The critical coupling of a confined well on the line

(a) A particle on the line is kept in |x| < 1, with ψ = 0 at |x| = 1. It has H = p² − λv, with ħ = 1 and v = (1 − |x|)(1 + 2|x|). Enclose the coupling λ₁ above which it has a negative level among odd states.
(b) As in (a), with v = (1 − |x|)(1 + 3|x|).
(c) As in (a), with v = (1 − |x|)(1 + 4|x|).

Bounds are rounded outwards (lower ones down, upper ones up). Gaps and percentages come from the rounded numbers as printed.

(a) Writing ψ = xf(|x|) makes f a radial function in 3 dimensions, with ∇²f = f″ + 2f′/x and weight x². Below, x stands for |x|. The wall sets f(1) = 0. Let G invert f ↦ −∇²f; here Gxⁿ = (1 − xⁿ⁺²)/((n + 2)(n + 3)). Then 1/λ₁ is the top eigenvalue of the positive Birman–Schwinger operator K = Gv. The trace of K is (Gv)(0) = 1/6 + 1/12 − 1/10 = 3/20, so λ₁ ≥ 20/3 > 6.66.

For f > 0 and g = Kf, −∇²g = vf, so Barta's inequality and the Rayleigh quotient of g give inf f/g ≤ λ₁ ≤ ∫vfg/∫vg². Integrals use ∫xⁿ = 1/(n + 3) with the weight.

With f = 1, vf = 1 + x − 2x² and g = (1/60)h, where h = 9 − 10x² − 5x³ + 6x⁴.
  (1 − x)(3 − 2x)(3 + 5x + 3x²)(f/g − 20/3) = 200x²/3 + 100x³/3 − 40x⁴ = x²(1 − x)(20/3 + 40x) + 60x² ≥ 0
  ∫vfh = 3 + 9/4 − 28/5 − 5/2 + 3 + 2 − 4/3 = 49/60
  ∫vh² = 27 + 81/4 − 342/5 − 45 + 478/7 + 61 − 137/3 − 71/2 + 166/11 + 13 − 72/13 = 271561/60060
So λ₁ ≥ 20/3 > 6.66 and λ₁ ≤ 60·(49/60)/(271561/60060) < 10.84.

So 6.66 ≤ λ₁ ≤ 10.84, a gap of 40% of λ₁ itself. Numerically (uncertified) λ₁ ≈ 10.430. On the same scale the lower bounds 6.66 and 6.66 miss it by 36% and 36%, and the upper by 3.9%.

(b) The trace of K is (Gv)(0) = 1/6 + 1/6 − 3/20 = 11/60, so λ₁ ≥ 60/11 > 5.45.

With f = 1, vf = 1 + 2x − 3x² and g = (1/60)h, where h = 11 − 10x² − 10x³ + 9x⁴.
  (1 − x)(11 + 11x + x² − 9x³)(f/g − 27/5) = 3/5 + 54x² + 54x³ − 243x⁴/5 = x³(54 − 243x/5) + 54x² + 3/5 ≥ 0
  ∫vfh = 11/3 + 11/2 − 43/5 − 5 + 19/7 + 6 − 3 = 269/210
  ∫vh² = 121/3 + 121/2 − 583/5 − 110 + 74 + 182 − 574/9 − 94 − 39/11 + 117/2 − 243/13 = 56099/6435
So λ₁ ≥ 27/5 = 5.4 and λ₁ ≤ 60·(269/210)/(56099/6435) < 8.82.

So 5.45 ≤ λ₁ ≤ 8.82, a gap of 40% of λ₁ itself. Numerically (uncertified) λ₁ ≈ 8.493. On the same scale the lower bounds 5.45 and 5.40 miss it by 36% and 36%, and the upper by 3.9%.

(c) The trace of K is (Gv)(0) = 1/6 + 1/4 − 1/5 = 13/60, so λ₁ ≥ 60/13 > 4.61.

With f = 1, vf = 1 + 3x − 4x² and g = (1/60)h, where h = 13 − 10x² − 15x³ + 12x⁴.
  (1 − x)(13 + 13x + 3x² − 12x³)(f/g − 23/5) = 1/5 + 46x² + 69x³ − 276x⁴/5 = x³(69 − 276x/5) + 46x² + 1/5 ≥ 0
  ∫vfh = 13/3 + 39/4 − 62/5 − 15/2 + 1 + 12 − 16/3 = 37/20
  ∫vh² = 169/3 + 507/4 − 936/5 − 195 + 282/7 + 387 − 763/9 − 321/2 − 876/11 + 156 − 576/13 = 2693189/180180
So λ₁ ≥ 23/5 = 4.6 and λ₁ ≤ 60·(37/20)/(2693189/180180) < 7.43.

So 4.61 ≤ λ₁ ≤ 7.43, a gap of 39% of λ₁ itself. Numerically (uncertified) λ₁ ≈ 7.159. On the same scale the lower bounds 4.61 and 4.60 miss it by 36% and 36%, and the upper by 3.8%.